Three different atoms in a one-dimensional trap

Atoms A, B and C of masses 1, 1 and 3 move on a continuous line, each in a harmonic trap with ħ = ω = 1. Pairs repel by gδ(x − x′), with g(AB) = 10, g(AC) = 1 and g(BC) = 5. E is the second level of odd parity of the internal motion, without the centre of mass's ½.

Bounds are rounded outwards (lower ones down, upper ones up). Gaps come from the printed numbers.

In mass-scaled coordinates this is a plane oscillator, where a pair of reduced mass μ makes a δ line of strength γ = g√μ: 10√(1/2) = 7.0711 for AB, 1√(3/4) = 0.86603 for AC and 5√(3/4) = 4.3301 for BC. Each ordering fills a wedge of angle φ, with cos²φ = (1/2) × (3/4)/1² = 3/8 (52.24°) for BAC, cos²φ = (1/2) × (3/4)/1² = 3/8 (52.24°) for ABC and cos²φ = (3/4) × (3/4)/3² = 1/16 (75.52°) for ACB. Free levels are 2, 2, 4, 4, 4, 4, 6, 6, …, and hard cores on all three pairs give 1 + 180°/52.24° in BAC, so 2 ≤ E ≤ 4.446.

In the free states with (1, 0) and (0, 1) quanta along and across AB, √π V = 7.0711 × [[1, 0], [0, 0]] + 0.86603 × [[3/8, 0.4841], [0.4841, 5/8]] + 4.3301 × [[3/8, −0.4841], [−0.4841, 5/8]] ≈ [[9.020, −1.677], [−1.677, 3.248]], with eigenvalues 2.796 and 9.472, so first order estimates 2 + 9.472/√π = 7.344, beyond even the hard-core value.

Weinstein weakens each line by letting it act on only n Hermite modes. With G their free resolvent, each negative eigenvalue of 1/γ + G(ε) is a level lifted above ε. Take ε = 3.43 and the mode x exp(−x²/2), which leaves 1.93 for the motion across. On one line G = Γ(−0.715)/2Γ(−0.215) = 0.40179. Between lines whose directions differ by θ, √π G = Σⱼ C(2j, j) 4⁻ʲ cos²ʲ⁻¹θ (cos²θ − 2j sin²θ)/(2j + 2 − ε):
AB and AC, θ = 52.24°: √(3/8) × [−1/1.43 − (7/16)/0.57 − (153/512)/2.57 − (1215/8192)/4.57 − 0.0667/6.57 + …], so the whole series gives G = −0.56343
AB and BC, θ = 52.24°: √(3/8) × [−1/1.43 − (7/16)/0.57 − (153/512)/2.57 − (1215/8192)/4.57 − 0.0667/6.57 + …], so G = −0.56343
AC and BC, θ = 180° − 75.52°: −√(1/16) × [−1/1.43 − (29/32)/0.57 − (177/2048)/2.57 − 0.00679/4.57 − 0.000497/6.57 + …], so G = 0.32785.
On AB, AC and BC, 1/γ + G = [[0.14142 + 0.40179, −0.56343, −0.56343], [−0.56343, 1.15470 + 0.40179, 0.32785], [−0.56343, 0.32785, 0.23094 + 0.40179]], with eigenvalues −0.0071, 0.718 and 2.02. Of two free levels under 3.43, one can stay, so E ≥ 3.43. At 3.48, [[0.607, −0.582, −0.582], [−0.582, 1.620, 0.346], [−0.582, 0.346, 0.696]] lifts zero of two, too few.

Rayleigh–Ritz with polynomials in each wedge's polar coordinates gives upper bounds. Gaps are relative to the shift from 2, about 1.67.
n | trial functions | lower | upper | gap | time
1 | hard cores | 3.43 | 4.45 | 61% | 0.11 s
2 | 18 | 3.658 | 3.707 | 2.9% | 0.14 s
4 | 60 | 3.66714 | 3.66787 | 0.044% | 0.16 s
8 | 126 | 3.667764 | 3.667844 | 0.0048% | 0.22 s
16 | 270 | 3.667832 | 3.667844 | 0.00072% | 0.44 s
32 | 432 | 3.6678416 | 3.6678433 | 0.00010% | 0.97 s
So 3.6678416 ≤ E ≤ 3.6678433. Eight modes give 2.845 without AB (whose trial ⟨V⟩ is 0.181), 3.562 without AC (whose trial ⟨V⟩ is 0.098) and 3.141 without BC (whose trial ⟨V⟩ is 0.161).

The same methods enclose the other low levels of this symmetry.
level | free | bounds (lower at n = 8) | all cores hard
lowest | 2 | [2.688770, 2.688823] | 1 + 180°/75.52° ≈ 3.383 in ACB
third | 4 | [4.185634, 4.185643] | 1 + 180°/52.24° ≈ 4.446 in ABC
fourth | 4 | [4.63027, 4.63043] | 3 + 180°/75.52° ≈ 5.383 in ACB
fifth | 4 | [5.173270, 5.173273] | 1 + 360°/75.52° ≈ 5.767 in ACB
sixth | 4 | [5.59618, 5.59657] | 3 + 180°/52.24° ≈ 6.446 in BAC

Scaling all couplings:
g(AB), g(AC), g(BC) | lower at n = 16 | upper
1, 0.1, 0.5 | 2.4495610 | 2.4495619
5, 0.5, 2.5 | 3.3090559 | 3.3090657
20, 2, 10 | 3.9271246 | 3.9271329
100, 10, 50 | 4.3015262 | 4.3015291